How low can the lattice energy of rigid-ion LaScO₃ be, over all crystal structures?

Ions are modelled as classical hard spheres with central point charges: La³⁺ of radius 1.15 Å, Sc³⁺ of radius 0.75 Å and O²⁻ of radius 1.4 Å. Two ions that don't overlap have the energy Z_i Z_j/r, with r in Å, so the unit is e²/(4πε₀ Å), about 14.4 eV. The radii only define a model, which needn't reproduce a real compound. Bound E₀, the infimum of the Ewald energy per formula unit over all periodic arrangements with the composition LaScO₃, at any density and with any cell.

Bounds are rounded outwards (lower ones down, upper ones up), and the separate crystals' energies up. Gaps come from the printed bounds, as does the final percentage saved, which is rounded up.

Onsager spreads each charge over its ion's surface. By Newton's theorem no pair energy changes, and the total with the self-energies Z²/(2R) is a nonnegative field energy. So E₀ ≥ −(9/1.15 + 9/0.75 + 12/1.4)/2 ≈ −(7.8261 + 12 + 8.5714)/2 ≥ −14.20. Shells of like sign may overlap, since that only lowers their repulsion. So the cations' shells can grow by δ if the anions' shrink by δ. The best δ solves 9/(1.15 + δ)² + 9/(0.75 + δ)² = 12/(1.4 − δ)², and δ = 0.36 gives E₀ ≥ −(9/1.51 + 9/1.11 + 12/1.04)/2 ≈ −(5.9603 + 8.1081 + 11.5385)/2 ≥ −12.81.

The contact distances are La–La 2.3, La–Sc 1.9, La–O 2.55, Sc–Sc 1.5, Sc–O 2.15, O–O 2.8, and the radius ratios are 0.82 and 0.54. Each structure type (or its antitype) below has its free parameters tuned within a range and is shrunk until ions touch. Only the nearest shells are listed.
type | O around La | O around Sc | touching, to 0.5% | volume (Å³) | E, at most
ilmenite (c/a = 2.99) | 6 at 2.55, 3 at 3.48 | 6 at 2.15, 3 at 4.11 | La–O, Sc–O, O–O | 77.7 | −10.665
tilted perovskite (c/a = 2.3) | 3 at 2.55, 6 at 2.94 | 6 at 2.15, 6 at 4.32 | La–O, Sc–O | 73.6 | −10.641
cubic perovskite | 12 at 3.04, 24 at 5.27 | 6 at 2.15, 24 at 4.81 | Sc–O | 79.5 | −10.361
BaNiO₃ (c/a = 1) | 6 at 2.81, 6 at 3.25 | 6 at 2.15, 18 at 4.52 | Sc–O, O–O | 77.0 | −10.137
The first is R-3 (hexagonal axes) with a = 5.645 and c/a = 2.994, La at (0, 0, 0.361), Sc at (0, 0, 0.16), O at (0.315, 0.07, 0.244). Separate crystals, (1/2) La₂O₃ (corundum type, −9.814 each) + (1/2) Sc₂O₃ (corundum type, −11.621 each), give −10.717, which is lower.
The ilmenite type lies 2.145 above the better smearing bound. No shells overlap in it, so all of that is field energy.

More generally, replace each pair energy by a smooth h_ij(r) that is no larger beyond contact. If the matrix of Fourier transforms ĥ_ij(k) is positive semidefinite, the sum of h over all pairs and self-pairs is a sum of squares over k, so E₀ ≥ −[h_LaLa(0) + h_ScSc(0) + 3h_OO(0)]/2. A semidefinite program takes h_ij as a Gaussian-smoothed pair energy plus a polynomial in r² times a Gaussian, and interval arithmetic verifies it. Its dual is the relaxed optimum, a set of neighbour shells (uncertified, and counted only above 0.02 neighbours) that no crystal need have. Gaps are relative to the best lattice energy found.
method | O touching La | O touching Sc | h_LaLa(0), h_ScSc(0), h_OO(0) | lower bound | gap | seconds (per Gaussian width)
ionic radii | – | – | 7.826, 12.000, 2.857 | −14.20 | 32% | –
shifted radii | – | – | 5.960, 8.108, 3.846 | −12.81 | 20% | –
degree 3 | 7.9 | 11.9 | 5.409, 7.278, 3.619 | −11.78 | 9.9% | 0.4
degree 7 | 7.72 | 9.74 | 4.9905, 6.5244, 3.7791 | −11.427 | 6.6% | 0.7
degree 15 | 7.92 | 9.43 | 4.972, 6.467, 3.787 | −11.400 | 6.4% | 1.2
degree 23 | 7.9 | 9.43 | 4.9735, 6.4705, 3.7843 | −11.399 | 6.4% | 2.7
So −11.399 ≤ E₀ ≤ −10.717.

nearest shells | relaxed optimum | ilmenite type
La around La | 2.85 at 3.86, 1.67 at 5.34 | 3 at 3.39, 1 at 4.70
Sc around La | 7.04 at 3.42, 5.97 at 4.90 | 1 at 3.40, 3 at 3.95
O around La | 7.9 at 2.55, 6.77 at 4.31 | 6 at 2.55, 3 at 3.48
Sc around Sc | 6.64 at 2.98, 5.83 at 4.46 | 3 at 3.27, 1 at 5.41
O around Sc | 9.43 at 2.15, 8.67 at 3.82 | 6 at 2.15, 3 at 4.11
O around O | 10.3 at 2.80, 17 at 4.31 | 3 at 2.80, 2 at 3.10
Without the hard cores between like charges, the bound falls to −11.444, and the optimum has O–O pairs at 2.72.

So forming LaScO₃ from the separate crystals above can save at most 6.4% of their lattice energy.